Three lower bounds compared for a Hulthén potential with exponential terms

(a) A particle in three dimensions has H = −∇² + V with V = −10/(e^r − 1) + 16e^(−r) − 6e^(−2r) (ħ²/2m = 1). E₀ is its lowest energy. Bound E₀ by a solvable potential, by a factorization and by Temple's inequality.
(b) As in (a), with V = −16/(e^r − 1) + 16e^(−r) − 6e^(−2r).

Bounds are rounded outwards (lower ones down, upper ones up), and energy variances are rounded up. Gaps, percentages and ratios of misses come from the rounded numbers as printed.

(a) The ground state has no node, so work among s states. On u = rψ, with u(0) = 0, H acts as −u″ + Vu. Put z = 1 − e^(−r) ∈ (0, 1), so that z′ = 1 − z and V = −10/z + 20 − 4z − 6z².

The Hulthén potential V₀ = −10/z has levels eₙ = −(10 + (n + 1)²)²/(2n + 2)² while (n + 1)² < 10, and a continuum from −10. Since
  V − V₀ − 10 = 10 − 4z − 6z² = (1 − z)(10 + 6z) ≥ 0
min–max gives E₀ ≥ −121/4 + 10 = −81/4.

For real W(r), integrating ‖u′ + Wu‖² by parts gives H = A†A + U, with A = d/dr + W and U = V + W′ − W² (it is enough to treat u that vanish near r = 0). As A†A ≥ 0, E₀ ≥ inf U, and a number lies under U if the difference can be written with no negative term. With W = a/z + b, U = −(a² + a)/z² + (−2ab + a − 10)/z + 20 − b² − 4z − 6z², and inf U is largest near a = −0.915 and b = 4.93. For W = 5 − 7/(8z),
  W′ = 7/(8z²) − 7/(8z) and W² = 49/(64z²) − 35/(4z) + 25
  U = 7/(64z²) − 17/(8z) − 5 − 4z − 6z²
  z²(U + 52/3) = 7/64 − 17z/8 + 37z²/3 − 4z³ − 6z⁴ = (z − 1/12)²[(1 − z)(11 + 6z) + 1/24] + (1/2)(z − 1/4)² + 5/3456 ≥ 0
so E₀ ≥ −52/3 > −17.3334.

Let E₁ be the bottom of the rest of the spectrum in this sector. With the same comparison to V₀ = −10/z, min–max gives E₁ ≥ −49/4 + 10 = −9/4. If E₁ ≥ ρ, then (H − E₀)(H − ρ) ≥ 0, so a state of mean energy η < ρ and variance σ² gives Temple's bounds η − σ²/(ρ − η) ≤ E₀ ≤ η.

For u = (1 − z/2)φ with φ = z e^(−4r), (H + 12)u = (1 − 2z − 4z² + 3z³)φ. Averaging over the normalized φ², ⟨zⁿ⁺¹⟩/⟨zⁿ⟩ = (n + 3)/(n + 11), so ⟨z⟩ = 3/11, ⟨z²⟩ = 1/11, ⟨z³⟩ = 5/143, ⟨z⁴⟩ = 15/1001, ⟨z⁵⟩ = 1/143 and ⟨z⁶⟩ = 1/286. Then
  ‖u‖² = ⟨1 − z + z²/4⟩ = 1 − 3/11 + 1/44 = 3/4
  (u, (H + 12)u) = ⟨1 − 5z/2 − 3z² + 5z³ − 3z⁴/2⟩ = 1 − 15/22 − 3/11 + 25/143 − 45/2002 = 18/91
  ‖(H + 12)u‖² = ⟨1 − 4z − 4z² + 22z³ + 4z⁴ − 24z⁵ + 9z⁶⟩ = 1 − 12/11 − 4/11 + 10/13 + 60/1001 − 24/143 + 9/286 = 477/2002
so η = −12 + (18/91)/(3/4) = −1068/91 and σ² = (477/2002)/(3/4) − (24/91)² < 0.249. Thus E₀ ≥ −1068/91 − 0.249/(−9/4 + 1068/91) > −11.7626.

So −11.7626 ≤ E₀ ≤ −11.7362, a gap of 0.22% of the binding energy. Numerically (uncertified) E₀ ≈ −11.74800. On the same scale the lower bounds −20.2500, −17.3334 and −11.7626 miss it by 72%, 48% and 0.12%, and the upper by 0.10%. Here Temple's inequality comes 5.5854/0.0146 ≈ 383 times closer than the factorization.

(b) Put z = 1 − e^(−r) ∈ (0, 1), so that z′ = 1 − z and V = −16/z + 26 − 4z − 6z².

The Hulthén potential V₀ = −16/z has levels eₙ = −(16 + (n + 1)²)²/(2n + 2)² while (n + 1)² < 16, and a continuum from −16. Since
  V − V₀ − 16 = 10 − 4z − 6z² = (1 − z)(10 + 6z) ≥ 0
min–max gives E₀ ≥ −289/4 + 16 = −225/4.

With W = a/z + b, U = −(a² + a)/z² + (−2ab + a − 16)/z + 26 − b² − 4z − 6z², and inf U is largest near a = −0.964 and b = 8.16. For W = 41/5 − 19/(20z),
  W′ = 19/(20z²) − 19/(20z) and W² = 361/(400z²) − 779/(50z) + 1681/25
  U = 19/(400z²) − 137/(100z) − 1031/25 − 4z − 6z²
  z²(U + 10513/200) = 19/400 − 137z/100 + 453z²/40 − 4z³ − 6z⁴ = (1 − z)[(2809/288)(z − 18/265)² + 71z²/288 + 6z³] + 1/400 ≥ 0
so E₀ ≥ −10513/200 = −52.565.

The Hulthén potential V₀ = −17/z has levels eₙ = −(17 + (n + 1)²)²/(2n + 2)² while (n + 1)² < 17, and a continuum from −17. Since
  z(V − V₀ − 17) = 1 + 9z − 4z² − 6z³ = (1 − z)(1 + 10z + 6z²) ≥ 0
min–max gives E₁ ≥ −441/16 + 17 = −169/16 > −12.

For u = (1 − z/2)φ with φ = z e^(−7r), (H + 47)u = (3z³ − 4z²)φ. Averaging over the normalized φ², ⟨zⁿ⁺¹⟩/⟨zⁿ⟩ = (n + 3)/(n + 17), so ⟨z⟩ = 3/17, ⟨z²⟩ = 2/51, ⟨z³⟩ = 10/969, ⟨z⁴⟩ = 1/323, ⟨z⁵⟩ = 1/969 and ⟨z⁶⟩ = 4/10659. Then
  ‖u‖² = ⟨1 − z + z²/4⟩ = 1 − 3/17 + 1/102 = 5/6
  (u, (H + 47)u) = ⟨−4z² + 5z³ − 3z⁴/2⟩ = −8/51 + 50/969 − 3/646 = −71/646
  ‖(H + 47)u‖² = ⟨16z⁴ − 24z⁵ + 9z⁶⟩ = 16/323 − 8/323 + 12/3553 = 100/3553
so η = −47 + (−71/646)/(5/6) = −76118/1615 and σ² = (100/3553)/(5/6) − (213/1615)² < 0.0164. Thus E₀ ≥ −76118/1615 − 0.0164/(−12 + 76118/1615) > −47.13236.

So −47.13236 ≤ E₀ ≤ −47.13188, a gap of 0.0010% of the binding energy. Numerically (uncertified) E₀ ≈ −47.132183. On the same scale the lower bounds −56.25000, −52.56500 and −47.13236 miss it by 19%, 12% and 0.00038%, and the upper by 0.00064%. Here Temple's inequality comes 5.432817/0.000177 ≈ 30694 times closer than the factorization.